Is there a gap in a qubit chain with the moves 001 ↔ 010 and 101 ↔ 110?

Each site of an infinite chain has the states |0⟩, |1⟩, and H = Σhᵢ, where hᵢ acts on 3 consecutive sites as P₁ + P₂ + 2P₃, with orthogonal projectors on
P₁: |001⟩ − 3|010⟩
P₂: 2|101⟩ − 3|110⟩
P₃: |111⟩
Bound Δ, the infimum of the positive spectrum over all finite defects and domain walls between zero-energy states.

All bounds are rounded outwards (lower ones down, upper ones up). The percentage width comes from the printed bounds, as does the percentage after “at least”, which is rounded down.

The moves conserve the count N(1). Up to period 3, the repeating pattern on which no term acts is 0.

Upper bounds. H maps a finite defect in such patterns only to other shapes and positions of it, and any positive level among these is at least Δ (z is the Bloch phase per step, tried at ±1). A search of hundreds of defects for low levels gave this example:
- …000 1 000… only hops, in steps of 1. On it 10H = 10 − 3z − 3z⁻¹. At z = 1 this is 2/5.

On 4 sites, h₁+h₂ splits the strings on which it acts into connected classes:
0001 0010 0100: [[1,−3,0], [−3,10,−3], [0,−3,9]]/10, eigenvalues 0, 7/10, 13/10
0011 0101 0110 (and 1 more with this spectrum): [[13,−39,0], [−39,157,−60], [0,−60,90]]/130, characteristic polynomial x(65x² − 130x + 47), eigenvalues 0, (65 − 3√130)/65, (65 + 3√130)/65
0111: 2
1011 1101 1110: [[4,−6,0], [−6,13,−6], [0,−6,35]]/13, characteristic polynomial 169x³ − 676x² + 575x − 32, eigenvalues 0.0598, 1.12, 2.82
1111: 4

On 5 sites, h₁+h₂+h₃ has these lowest classes:
00001 00010 00100 01000: [[1,−3,0,0], [−3,10,−3,0], [0,−3,10,−3], [0,0,−3,9]]/10, characteristic polynomial x(x − 1)(50x² − 100x + 41), eigenvalues 0, (10 − 3√2)/10, 1, (10 + 3√2)/10
00011 00101 00110 01001 01010 01100: [[13,−39,0,0,0,0], [−39,170,−60,−39,0,0], [0,−60,103,0,−39,0], [0,−39,0,130,−39,0], [0,0,−39,−39,274,−60], [0,0,0,0,−60,90]]/130, eigenvalues 0.000464, 0.410, 0.611, 0.942, …
00111 01011 01101 01110: [[273,−39,0,0], [−39,157,−60,0], [0,−60,130,−60], [0,0,−60,350]]/130, characteristic polynomial 845x⁴ − 5915x³ + 14302x² − 13699x + 4107, eigenvalues 0.547, 1.43, 2.20, 2.82
10001 10010 10100 11000: [[13,−39,0,0], [−39,130,−39,0], [0,−39,157,−60], [0,0,−60,90]]/130, characteristic polynomial x(x − 1)(1300x² − 2600x + 823), eigenvalues 0, 0.394, 1, 1.61
10011 10101 10110 11001 11010 11100: [[13,−39,0,0,0,0], [−39,197,−60,−60,0,0], [0,−60,130,0,−60,0], [0,−60,0,103,−39,0], [0,0,−60,−39,247,−60], [0,0,0,0,−60,350]]/130, eigenvalues 0.00295, 0.388, 0.883, 1.65, …

A short certificate, checked exactly, is M = 0.32{h₁,h₂} + 0.5{h₂,h₃} + 0.18{h₃,h₄} + 0.9{h₁,h₃} + 0.1{h₂,h₄} + {h₁,h₄} + ΣᵢΣ_P aᵢ(P) g(P) Pᵢ ≥ 0, where h = Σg(P) P:
projector | g | a₁, a₂, a₃, a₄ | g − Σa
P₁ | 1 | 0.08, 0.37, 0.2, 0.09 | 0.26
P₂ | 1 | 0.15, 0.24, 0.25, 0.1 | 0.26
P₃ | 2 | 0.4, 0.3, 1, 0.04 | 0.26
The anticommutators have total weight 1 at each distance up to 3, as in H², and farther terms commute and have products ≥ 0. So the translates of M add up to at most H² − 0.26H, and Δ ≥ 0.26.

Lower bounds. Let εₘ be the least nonzero level of m consecutive terms with open ends. Terms more than 2 apart commute, so their products are ≥ 0, and ‖h‖ ≤ 2. Squaring the block and adding its translates, as Knabe did, then gives Δ ≥ (mεₘ − 2² × 2)/(m − 2), which no length below makes positive. More flexibly, a semidefinite program makes Σᵢⱼhᵢhⱼ/(m − |i − j|) − γΣhᵢ/m + Y⊗1 − 1⊗Y ≥ 0 on the block, where Y acts on the excited states of m − 1 terms, within each class of strings that they connect. Over all translates Y cancels and only distant products are missing, so H² ≥ γH and Δ ≥ γ.
m | largest matrix | εₘ ≥ | in the class of | unknowns in Y | γ | seconds
3 | 6 | 0.000463 | 00011 | 17 | fails (≈ −0.97) | 0.04
4 | 10 | 0.000490 | 000011 | 76 | 0.381 | 0.08
5 | 20 | 0.000491 | 0000011 | 272 | 0.399999 | 0.1
6 | 35 | 0.000491 | 00000011 | – | not run | 0.03
7 | 70 | 0.000491 | 000000011 | – | not run | 0.04
8 | 126 | 0.000491 | 0000000011 | – | not run | 0.07
9 | 252 | 0.000491 | 00000000011 | – | not run | 0.2

What mattered at m = 5. Each version of that inequality is limited by a worst block state (uncertified), whose products at distance 0, 1, … add up to about the best γ, in units of its energy. With Y = 0 it has <1, 2, 49, 2, 47% of its energy on successive terms, whereas Y forces equal shares.
version | % of its energy in the leading parts of h | products by distance | γ
Y = 0 | P₁: 94, P₂: 6 | 1.000, −0.057, −1.598, 0.020, 0.001 | none
no products beyond distance 2 | P₁: 59, P₂: 41 | 1.000, −0.769, 0.125 | 0.355
full | P₁: 100 | 1.000, −0.600, ≈0, ≈0, ≈0 | 0.399999

So 0.399999 ≤ Δ ≤ 2/5, a width of under 0.001% of the upper bound. The level ε₉ ≤ 0.000492, with ≈0, ≈0, ≈0, ≈0, <1, 2, 50, 2, 46% of its energy on successive terms (averaged over its degenerate states), lies at least 99% below Δ: the ends put it inside the bulk gap.